Weighted Anderson clusters for the spin-(5/2, 1, 1, ½) Heisenberg tetramerized chain

Each cell n ∈ ℤ has spins aₙ, bₙ, cₙ and dₙ of lengths 5/2, 1, 1 and ½ (ħ = 1), and

H = Σₙ [aₙ·bₙ + bₙ·cₙ + cₙ·dₙ + 2 dₙ·aₙ₊₁].

Bound the ground-state energy per cell, e, by sharing each coupling among its copies in a finite cluster, equally and then optimally.

Gaps and percentage ranges come from the printed, rounded bounds, and the ranges are rounded outwards (lower ends down, upper ends up).

If the translates of K add up to H, then e is at least K's lowest level. All bounds are verified and rounded outwards. On the consecutive sites c₁, d₁, a₂, b₂, c₂, d₂ (written c₁…d₂), equal shares give

K = a₂·b₂ + b₂·c₂ + (1/2) (c₁·d₁ + c₂·d₂) + 2 d₁·a₂.

The lowest sectors of K begin at −8.124 for total spin ½ (12 multiplets), −8.285 for 3/2 (22), −8.526 for 5/2 (26) and −7.914 for 7/2 (22). So e ≥ −8.526.

The lowest multiplet has ⟨c₁·d₁⟩ = −0.39 and ⟨c₂·d₂⟩ = −0.88. To first order, moving part of a positive coupling to a copy with a higher mean raises the level. Optimizing and rounding gives

K = a₂·b₂ + b₂·c₂ + c₁·d₁ + 2 d₁·a₂.

The lowest sectors of K begin at −7.535 for total spin ½, −7.917 for 3/2, −8.359 for 5/2 and −8.359 for 7/2. So e ≥ −8.359. These shares leave d₂ out altogether.

Matrix-product states of bond dimension χ give e ≤ −8.207 (χ = 2), −8.322 (χ = 4) and −8.324 (χ = 8 to 48). For 9 of the 15 clusters tried, picked by their results, the table has the lower bound with equal shares, that level's total spin, and the bound with optimized shares. A gap is the distance to −8.324 as a fraction of |e| ≈ 8.324.

cluster | spins | states | equal shares | total spin | gap | optimized | gap | time
d₁…d₂ | 5 | 216 | −8.813 | 3/2 | 5.9% | −8.813 | 5.9% | 0.01 s
b₁…b₂ | 5 | 324 | −9.154 | 1 | 10% | −9.154 | 10% | 0.01 s
c₁…c₂ | 5 | 324 | −8.359 | 3 | 0.42% | −8.359 | 0.42% | 0.01 s
a₁…a₂ | 5 | 648 | −8.391 | 9/2 | 0.80% | −8.391 | 0.80% | 0.01 s
c₁…d₂ | 6 | 648 | −8.526 | 5/2 | 2.4% | −8.359 | 0.42% | 0.05 s
c₁…a₃ | 7 | 3888 | −8.357 | 5 | 0.40% | −8.353 | 0.35% | 0.08 s
a₁…c₂ | 7 | 5832 | −8.352 | 9/2 | 0.34% | −8.344 | 0.24% | 0.1 s
a₁…d₂ | 8 | 11664 | −8.563 | 4 | 2.9% | −8.344 | 0.24% | 0.4 s
d₁…d₃ | 9 | 23328 | −8.563 | 7/2 | 2.9% | −8.339 | 0.18% | 0.9 s

So −8.339 ≤ e ≤ −8.324. The lower bound comes from the row d₁…d₃, whose shares are listed below. The cluster b₁…b₂, which cuts a₁·b₁ on the left and b₂·c₂ on the right, leaves an optimized gap of 0.830, which is 24 times the 0.035 of c₁…c₂, which cuts b₁·c₁ on the left and c₂·d₂ on the right. On c₁…a₃ optimizing gains 0.004. With the rest kept equal, reweighting cₙ·dₙ alone recovers 43% of the unrounded gain; dₙ·aₙ₊₁ alone, 70% (separate gains need not add up).

On d₁…d₃, the rounded shares below, listed from left to right, prove e ≥ −8.339. At the optimum, some state of the lowest level gives all copies of a term one mean. The means are uncertified.

term | copies' means at equal shares | new shares | common mean at the optimum | trial state
aₙ·bₙ | −3.22, −3.21 | 0.3, 0.7 | −3.203 | −3.206
bₙ·cₙ | −1.23, −1.17 | 0.36, 0.64 | −1.260 | −1.252
cₙ·dₙ | −0.45, −0.94 | 1, 0 | −0.474 | −0.456
dₙ·aₙ₊₁ | −1.75, −1.71 | 0.08, 1.92 | −1.701 | −1.705

The classical energy is −6.5, so fluctuations deepen it by 28.0 to 28.3%. Linear spin-wave theory gives −8.2744, above [−8.339, −8.324].

With coupling J on dₙ·aₙ₊₁, the cluster c₁…d₂ has these rounded best shares. The upper bounds use χ ≤ 16.

J | equal-share bound | shares of cₙ·dₙ | e ≥ | e ≤
0.5 | −5.982 | 0.75, 0.25 | −5.947 | −5.887
1 | −6.807 | 1, 0 | −6.703 | −6.653
3 | −10.265 | 1, 0 | −10.074 | −10.043
4 | −12.009 | 1, 0 | −11.806 | −11.777